21 spin-polarized fermions on Haldane's sphere at 2l = 31 with dipolar repulsion

N = 21 spin-polarized fermions share the 32 orbitals of one Landau level on a sphere, a finite shell with l = 31/2. That is one flux quantum below the value 2l = (5/3) N − 3 of the Read–Rezayi ν = 3/5 state. With n_m the number of pairs of angular momentum 2l − m (m odd), and Haldane's pseudopotentials V_m as coefficients,
H = 2.3944 n₁ + 0.3145 n₃ + 0.1448 n₅ + 0.09 n₇ + 0.0643 n₉ + 0.05 n₁₁ + 0.0411 n₁₃ + 0.0351 n₁₅ + 0.0309 n₁₇ + 0.0279 n₁₉ + 0.0257 n₂₁ + 0.0241 n₂₃ + 0.023 n₂₅ + 0.0222 n₂₇ + 0.0217 n₂₉ + 0.0215 n₃₁.
These are the rounded values for 10/r³ in the n = 0 Landau level, with r the chord in magnetic lengths ℓ and radius √(31/2). There is no neutralizing background. Bound the ground-state energy E.

Bounds are rounded outwards (lower ones down, upper ones up), and the certificate's constant down. Gaps come from the printed numbers, and the shares of the excess are rounded to sum to 100%.

The 16 numbers n_m ≥ 0 sum to 210. Spread evenly over the pair states they give 79.12, the mean energy of all 1.3×10⁸ states. The occupations 01111110000011111111110000111110 of the L_z orbitals give E ≤ 69.78. An unrestricted determinant (0.3 s) gives E ≤ 67.88. Gaps to the best upper bound are given as shares of the 11.24 gained below that mean.

Minimizing ⟨H⟩ over mean n_m, under conditions that every state obeys, bounds E from below. The rank-k density multipole has the square G_k = 21 + 2 Σ R_k(m) n_m ≥ 0, where the 6j symbol in R_k(m) = 32(−1)^m{31/2 31/2 31−m; 31/2 31/2 k} makes it a polynomial in x = (31 − m)(32 − m)/511.5 − 1: R₁ = x, R₂ = (1023 x² + 2 x − 341)/680. The eleven holes form h_m = n_m − (5/16) w_m ≥ 0 pairs in a channel of w_m states, so n₁ ≥ 305/16, n₃ ≥ 285/16, n₅ ≥ 265/16 and so on.
With G₁ alone, the minimum 12.80 has n₉ ≈ 160.98 and n₁₁ ≈ 49.02, where R₁ ≈ −0.011, −0.179 and G₁ = 0. Dually, with rounded multipliers, every V_m ≥ 0.0652 + 0.0851 R₁, and Σ R_k n_m ≥ −10.5, so E ≥ 210·0.0652 − 10.5·0.0851 ≥ 12.79.
With G₁ and G₂ alone, the minimum 19.00 has n₅ ≈ 65.86, n₇ ≈ 93.02 and n₃₁ ≈ 51.12, where R₂ ≈ −0.292, −0.456, 1.000 and G₁ = G₂ = 0. Dually, again with rounded multipliers, every V_m ≥ 0.1051 + 0.1885 R₁ + 0.1048 R₂, so E ≥ 210·0.1051 − 10.5·0.2933 ≥ 18.99.
With G₁, …, G₃ alone, the minimum 27.06 has n₃ ≈ 48.23, n₅ ≈ 61.16, n₁₇ ≈ 78.83 and n₁₉ ≈ 21.79, where R₃ ≈ −0.374, −0.435, 0.376, 0.207 and G₁ = G₂ = G₃ = 0.
With G₁, …, G₄ alone, the minimum 30.33 has n₃ ≈ 80.38, n₅ ≈ 2.09, n₁₃ ≈ 96.40, n₁₅ ≈ 8.59 and n₃₁ ≈ 22.54, where R₄ ≈ −0.413, −0.076, 0.024, −0.233, 1.000 and G₁ = G₂ = G₃ = G₄ = 0.
Each row gives the bound, and the multipole that its minimum violates most, both from unrounded n_m.
conditions | E ≥ | gap | worst multipole | time
G_k, k ≤ 1 | 12.80 | 490% | G₂ = −185 | <1 ms
G_k, k ≤ 2 | 19.00 | 435% | G₃ = −186 | 1 ms
G_k, k ≤ 3 | 27.06 | 363% | G₄ = −110 | 2 ms
G_k, k ≤ 4 | 30.33 | 334% | G₅ = −117 | 2 ms
G_k, k ≤ 5 | 47.77 | 179% | G₆ = −43 | 3 ms
G_k, k ≤ 6 | 50.61 | 154% | G₁₅ = −53 | 4 ms
G_k, k ≤ 8 | 50.61 | 154% | G₁₅ = −53 | 5 ms
G_k, k ≤ 10 | 50.87 | 151% | G₁₁ = −49 | 8 ms
G_k, k ≤ 12 | 52.08 | 141% | G₁₃ = −54 | 10 ms
G_k, k ≤ 16 | 55.21 | 113% | G₁₉ = −3.6 | 20 ms
G_k, k ≤ 20 | 55.23 | 113% | G₂₅ = −5.4 | 20 ms
G_k, k ≤ 28 | 55.24 | 112% | G₃₀ = −0.66 | 40 ms
G_k, k ≤ 31 | 55.24 | 112% | all ≥ 0 | 50 ms
all G_k, holes | 63.78 | 36% | all ≥ 0 | 0.1 s

A rounded certificate for the full linear program subtracts
0.1684 G₁ + 0.1391 G₂ + 0.0716 G₃ + 0.019 G₄ + 0.0011 G₁₄ + 0.0072 G₁₅ + 0.0141 G₁₆ + 0.0135 G₁₇ + 0.0052 G₁₈ + 1.7756 h₁ + 0.001 h₉ + 0.0077 h₁₁ + 0.0014 h₂₁ + 0.0014 h₂₃ + 0.0018 h₂₅
from H, leaving the constant 24.76083 and pair energies ≥ 0.18576. So E ≥ 210·0.18576 + 24.76083 ≥ 63.77. The best trial state's excess of 4.11 over that sits, by unrounded values, in h₁ (74%), G₂ (7%) and G₃ (6%), with the other 13% in smaller terms. The unrounded certificate, which isn't printed, proves the stronger 63.78.

For cubic O, O†O + OO† has no three-body part, so it constrains the n_m too. Its positivity for O = a†a†a† (T1: 42 blocks up to 5×5, 70 ms) leaves the bound as it is. Adding O = a†a†a (T2: 46 blocks up to 16×16, 0.3 s) gives 64.21 (gap 33%). In all, 64.21 ≤ E ≤ 67.88, with the lower bound from the run with T2, whose own certificate isn't printed.

The mean n_m for m ≤ 19 at each optimum, and the structure factor from all the unrounded n_m (uncertified):
m | x | spread evenly | linear program | + T1, T2 | best trial
1 | 0.82 | 25.83 | 19.06 | 19.06 | 20.78
3 | 0.59 | 24.13 | 21.71 | 26.42 | 25.49
5 | 0.37 | 22.44 | 38.01 | 26.79 | 25.55
7 | 0.17 | 20.75 | 17.03 | 20.89 | 20.82
9 | −0.01 | 19.05 | 14.06 | 17.54 | 17.46
11 | −0.18 | 17.36 | 12.81 | 16.29 | 16.44
13 | −0.33 | 15.67 | 14.69 | 15.98 | 16.39
15 | −0.47 | 13.97 | 23.04 | 14.69 | 15.59
17 | −0.59 | 12.28 | 13.70 | 13.43 | 13.40
19 | −0.70 | 10.58 | 11.18 | 10.89 | 10.64
G_k/21 for k = 1, …, 12, linear program: 0, 0, 0, 0, 0.67, 1.95, 0.005, 0.13, 0.26, 0.59, 0.66, 1.06.
+ T1, T2: 0.00, 0.01, 0.05, 0.18, 0.71, 0.92, 0.62, 0.52, 0.49, 0.48, 0.46, 0.40.
Best trial: 0.03, 0.10, 0.17, 0.27, 0.50, 0.92, 0.46, 0.46, 0.48, 0.46, 0.42, 0.40.

Adding ⟨H⟩ ≤ 67.88 and extremizing each quantity proves that every ground state has 19.06 ≤ ⟨n₁⟩ ≤ 21.09, 20.91 ≤ ⟨n₃⟩ ≤ 33.09, 2.78 ≤ ⟨G₆⟩ ≤ 33.52 and G₁ ≤ 10.1. As L(L + 1) = 255.75 G₁, its angular momentum is L ≤ 99/2, out of a possible 231/2.